Hydrogen in a hard sphere with a field gradient and a rhombic field

In atomic units and without spin, H = ½p² − 1/r + 0.04(2z² − x² − y²) + 0.06(x² − y²) in the continuum ball r < 4, with ψ = 0 at its wall. Enclose E, the lowest level with L_z ≡ 1 mod 2, odd parity in y and odd parity in z. Levels are counted within that sector.

Bounds are rounded outwards (lower ones and floors down, upper ones up). Gaps come from the printed numbers.

Split off U = 0.04(2z² − x² − y²) + 0.06(x² − y²), which is at least −0.64 − 0.96 = −1.6 in the ball. The rest separates, and local energies bound its first levels:
level | orbital (m) | at least | with U = −1.6
1 | 3d (1) | 0.6213 | −0.9787
2 | 5g (1) | 1.7299 | 0.1299
3 | 5g (3) | 1.7299 | 0.1299
4 | 4d (1) | 2.0684 | 0.4684
5 | 7i (1) | 3.1156 | 1.5156
6 | 7i (3) | 3.1156 | 1.5156
7 | 7i (5) | 3.1156 | 1.5156
8 | 6g (1) | 3.8435 | 2.2435

Try f = r²(4 − r)Y(2, 1), where Y(ℓ, m) are normalized spherical harmonics with Condon–Shortley signs, taken real and going as sin mφ.
  (2z² − x² − y²)Y(2, 1) = r²[(2/7)Y(2, 1) + (2√6/7)Y(4, 1)], and ⟨r²⟩ = 448/55.
  (x² − y²)Y(2, 1) = r²[−(2/7)Y(2, 1) + (√42/21)Y(4, 3) + (√6/21)Y(4, 1)], and ⟨r²⟩ = 448/55.
With ⟨½p²⟩ = 9/8 and ⟨1/r⟩ = 3/8, ⟨H⟩ ≈ 1.125 − 0.375 + 0.093091 − 0.13964, so E ≤ 0.7035, and the variance is 0.6718. Temple's bound E ≥ ⟨H⟩ − variance/(ρ − ⟨H⟩) needs a floor ρ under level 2 but above ⟨H⟩, and 0.1299 is too low.

To raise it, replace U by sU − 1.6(1 − s), so that every level rises with s. A floor ρ for one level then stays valid at larger s. There, each negative root of (H − ρ)v = μ(H − ρ)²v in a basis gives a floor ρ + 1/μ for one of the levels below (Lehmann). With 168 polynomials, and each s chosen beforehand from their Ritz values:
s | floor used | new floors, from level 1 | seconds, given the matrices
0.4 | 2.2435 for level 8 | −0.3658, 0.7032, 0.7954, 1.1041, 2.0749, 2.1293, 2.2275 | 0.01
0.45 | 2.2275 for level 7 | −0.2909, 0.7731, 0.8772, 1.1846, 2.1442, 2.2052 | 0.01
1 | 2.1442 for level 5 | 0.5054, 1.5265, 1.7578, 2.0748 | 0.009
With ρ = 1.5265 as the floor for level 2, the single function f gives about 0.70345 − 0.6718/0.8231, so E ≥ −0.12. Three orthogonal functions, each normalized, do better:
function | row of H | row of H² | coefficient
r²(4 − r)Y(2, 1) | 0.7035, 0.4807, 0.3034 | 1.16668, 3.07273, 0.95507 | 30
r²(4 − r)(r − 14/5)Y(2, 1) | 0.4807, 2.5123, 0.1882 | 3.07273, 13.21286, 1.37468 | −7
r⁴(4 − r)Y(4, 1) | 0.3034, 0.1882, 2.1334 | 0.95507, 1.37468, 8.34309 | −1
That mixture has ⟨H⟩ ≈ 540.9229/950 ≈ 0.5694, ⟨H²⟩ ≈ 377.17995/950 ≈ 0.39703 and variance 0.0728, so 0.493 ≤ E ≤ 0.570.

Lehmann's lower bound is Temple's for the best mixture. Here it and Ritz's upper bound use polynomials in r, x, y and z that vanish at the wall, and Δ ≈ 1.02 is the distance to level 2.
degree | functions | Lehmann from 1.5265 | Ritz | gap/Δ | seconds, given the matrices
3 | 1 | −0.12 | 0.71 | 0.81 | 0.003
4 | 2 | 0.491 | 0.584 | 0.091 | 0.004
5 | 5 | 0.499 | 0.529 | 0.029 | 0.005
6 | 8 | 0.5048 | 0.5092 | 0.0043 | 0.003
7 | 14 | 0.5052 | 0.5067 | 0.0015 | 0.003
9 | 30 | 0.505462 | 0.505493 | 3.0e-5 | 0.004
11 | 55 | 0.50546932 | 0.50547007 | 7.4e-7 | 0.006
The first floor, 0.1299, is below E itself.

The best function has ⟨2z² − x² − y²⟩ ≈ −0.356 (f has 2.33) and ⟨x² − y²⟩ ≈ −3.09 (f has −2.33), and its largest weights are 0.9297 on Y(2, 1), 0.0493 on Y(4, 1), 0.0194 on Y(4, 3), 9.0e-4 on Y(6, 1) and 4.9e-4 on Y(6, 3) (uncertified).

Scaling the applied fields:
factor | steps in s | level 2's floor before | after | lower | upper
0.1 | 1 | 1.5699 | 1.7158 | 0.616841 | 0.616842
0.3 | 1 | 1.2499 | 1.6823 | 0.603323 | 0.603325
0.7 | 2 | 0.6099 | 1.5986 | 0.557449 | 0.557450
1 | 3 | 0.1299 | 1.5265 | 0.505469 | 0.505471
1.3 | 4 | −0.3501 | 1.3631 | 0.437451 | 0.437453